Anticommuting sets for a compass model in a field on a tetrahedron

Each site has a spin ½ with Pauli matrices X, Y, Z, and a string is a product of these. Enclose the lowest eigenvalue E₀ of
  (a) H = −Y₁Y₂ − X₁X₃ − Z₁Z₄ − Z₂Z₃ − X₂X₄ − Y₃Y₄ − 2X₁ − 2X₂ − 2X₃ − 2X₄
  (b) H = −2Y₁Y₂ − 2Z₁Z₃ − 2X₁X₄ − 2X₂X₃ − 2Z₂Z₄ − 2Y₃Y₄ − X₁ − X₂ − X₃ − X₄

Bounds are rounded outwards (lower ones down, upper ones up). Percentages come from the rounded numbers as printed.

(a) Giving each term its own lowest eigenvalue, E₀ ≥ −14. These terms anticommute:
  Y₁Y₂ with X₁X₃, Z₁Z₄, Z₂Z₃, X₂X₄, X₁, X₂
  X₁X₃ with Z₁Z₄, Z₂Z₃, Y₃Y₄
  Z₁Z₄ with X₂X₄, Y₃Y₄, X₁, X₄
  Z₂Z₃ with X₂X₄, Y₃Y₄, X₂, X₃
  X₂X₄ with Y₃Y₄
  Y₃Y₄ with X₃, X₄
A sum Σ aP of mutually anticommuting strings squares to Σ a², so it is at least −√(Σ a²). Splitting the terms into such groups,
  −2X₂ − Y₁Y₂ − Z₂Z₃ ≥ −√(4 + 1 + 1) = −√6
  −2X₄ − Z₁Z₄ − Y₃Y₄ ≥ −√(4 + 1 + 1) = −√6
  −2X₁ − 2X₃ − X₁X₃ − X₂X₄ ≥ −6 (term by term)
and E₀ ≥ −6 − 2√6 ≥ −10.8990.

Putting a = ⟨P⟩ gives Σ⟨P⟩² ≤ 1 on any such set. These inequalities can be added with weights, even where the sets overlap. The weighted sets
  2 × {Y₁Y₂, Z₂Z₃, X₂}
  1 × {Y₁Y₂, Z₂Z₃, X₂X₄}
  2 × {Y₁Y₂, Z₁Z₄, X₁}
  1 × {X₁X₃, Z₁Z₄, Y₃Y₄}
  2 × {Z₂Z₃, Y₃Y₄, X₃}
  2 × {Z₁Z₄, Y₃Y₄, X₄}
add up to 5⟨Y₁Y₂⟩² + ⟨X₁X₃⟩² + 5⟨Z₁Z₄⟩² + 5⟨Z₂Z₃⟩² + ⟨X₂X₄⟩² + 5⟨Y₃Y₄⟩² + 2⟨X₁⟩² + 2⟨X₂⟩² + 2⟨X₃⟩² + 2⟨X₄⟩² ≤ 10. By Cauchy–Schwarz, with each squared coupling divided by its coefficient in that sum,
  ⟨H⟩² ≤ 10·(1/5 + 1 + 1/5 + 1/5 + 1 + 1/5 + 4/2 + 4/2 + 4/2 + 4/2) = 108,
so E₀ ≥ −6√3 ≥ −10.3924.

For an upper bound, take these blocks side by side (unnormalized, with Z = 1 on ↑):
  5|↑↑⟩ + 6|↑↓⟩ + 6|↓↑⟩ + 5|↓↓⟩ on sites 1 and 2, with ⟨X₁⟩ = ⟨X₂⟩ = 60/61, ⟨Z₁⟩ = ⟨Z₂⟩ = 0, ⟨Y₁Y₂⟩ = 11/61
  5|↑↑⟩ + 6|↑↓⟩ + 6|↓↑⟩ + 5|↓↓⟩ on sites 3 and 4, with ⟨X₃⟩ = ⟨X₄⟩ = 60/61, ⟨Z₃⟩ = ⟨Z₄⟩ = 0, ⟨Y₃Y₄⟩ = 11/61
A term's mean is the product of its parts' means in the blocks. This gives ⟨H⟩ = −11/61 − (60/61)·(60/61) − (60/61)·(60/61) − 11/61 − 2·(60/61) − 2·(60/61) − 2·(60/61) − 2·(60/61) ≤ −10.1644.

Hence −10.3924 ≤ E₀ ≤ −10.1644, a gap of 2.2% of the trial energy's depth below the spectrum's mean (at 0). Numerically (uncertified) E₀ ≈ −10.3310, so the upper bound has 73% of the slack. In the numerical ground state the sets have Σ⟨P⟩² ≈ 1.00, 0.95, 1.00, 0.95, 1.00, 1.00. Equality in the bound would need, among other things, ⟨Y₁Y₂⟩ ≈ 0.19, ⟨Z₁Z₄⟩ ≈ 0.19 and ⟨Z₂Z₃⟩ ≈ 0.19, where that state has 0.16, 0.16 and 0.16.

(b) Term by term, E₀ ≥ −16. These terms anticommute:
  Y₁Y₂ with Z₁Z₃, X₁X₄, X₂X₃, Z₂Z₄, X₁, X₂
  Z₁Z₃ with X₁X₄, X₂X₃, Y₃Y₄, X₁, X₃
  X₁X₄ with Z₂Z₄, Y₃Y₄
  X₂X₃ with Z₂Z₄, Y₃Y₄
  Z₂Z₄ with Y₃Y₄, X₂, X₄
  Y₃Y₄ with X₃, X₄
Grouping the terms,
  −2Y₁Y₂ − 2X₂X₃ − 2Z₁Z₃ ≥ −√(4 + 4 + 4) = −2√3
  −2X₁X₄ − 2Z₂Z₄ − 2Y₃Y₄ ≥ −√(4 + 4 + 4) = −2√3
  −X₁ − X₂ − X₃ − X₄ ≥ −4 (term by term)
and E₀ ≥ −4 − 4√3 ≥ −10.9283.

The weighted sets
  1 × {Y₁Y₂, Z₁Z₃, X₁}
  2 × {Y₁Y₂, Z₁Z₃, X₁X₄}
  1 × {Y₁Y₂, Z₂Z₄, X₂}
  2 × {X₂X₃, Z₂Z₄, Y₃Y₄}
  1 × {Z₁Z₃, Y₃Y₄, X₃}
  1 × {Z₂Z₄, Y₃Y₄, X₄}
add up to 4⟨Y₁Y₂⟩² + 4⟨Z₁Z₃⟩² + 2⟨X₁X₄⟩² + 2⟨X₂X₃⟩² + 4⟨Z₂Z₄⟩² + 4⟨Y₃Y₄⟩² + ⟨X₁⟩² + ⟨X₂⟩² + ⟨X₃⟩² + ⟨X₄⟩² ≤ 8. By Cauchy–Schwarz,
  ⟨H⟩² ≤ 8·(4/4 + 4/4 + 4/2 + 4/2 + 4/4 + 4/4 + 1 + 1 + 1 + 1) = 96,
so E₀ ≥ −4√6 ≥ −9.7980.

For an upper bound, start from the state with X₁ = X₂ = X₃ = X₄ = 1. With c = cos θ and s = sin θ, U = exp(iθG/2) has U†PU = cP + i·sPG if P anticommutes with G. Apply U in turn for
  G = Z₃Y₄, c₁ = 24/25, s₁ = −7/25
  G = Z₁Y₂, c₂ = 24/25, s₂ = −7/25
  G = Y₂Z₄, c₃ = 24/25, s₃ = 7/25
  G = Y₁Z₃, c₄ = 24/25, s₄ = 7/25
Only products of the fixed strings have nonzero means in the starting state, so ⟨Y₁Y₂⟩ = −s₂ = 7/25, ⟨Z₁Z₃⟩ = c₂s₄ = 168/625, ⟨X₁X₄⟩ = ⟨X₂X₃⟩ = c₁c₂c₃c₄ = 331776/390625, ⟨Z₂Z₄⟩ = c₂s₃ = 168/625, ⟨Y₃Y₄⟩ = −s₁c₃c₄ − s₂s₃s₄ = 7/25, ⟨X₁⟩ = c₂c₄ = 576/625, ⟨X₂⟩ = c₂c₃ = 576/625, ⟨X₃⟩ = c₁c₄ = 576/625, ⟨X₄⟩ = c₁c₃ = 576/625. This gives ⟨H⟩ = −2·(7/25) − 2·(168/625) − 2·(331776/390625) − 2·(331776/390625) − 2·(168/625) − 2·(7/25) − 576/625 − 576/625 − 576/625 − 576/625 ≤ −9.2789.

Hence −9.7980 ≤ E₀ ≤ −9.2789, a gap of 5.6% of the trial energy's depth below the spectrum's mean (at 0). Numerically E₀ ≈ −9.3717, so the lower bound has 82% of the slack. In the ground state the sets have Σ⟨P⟩² ≈ 0.98, 0.87, 0.98, 0.87, 0.98, 0.98. Equality in the bound would need, among other things, ⟨Y₁Y₂⟩ ≈ 0.41, ⟨Z₁Z₃⟩ ≈ 0.41 and ⟨Z₂Z₄⟩ ≈ 0.41, where that state has 0.35, 0.35 and 0.35.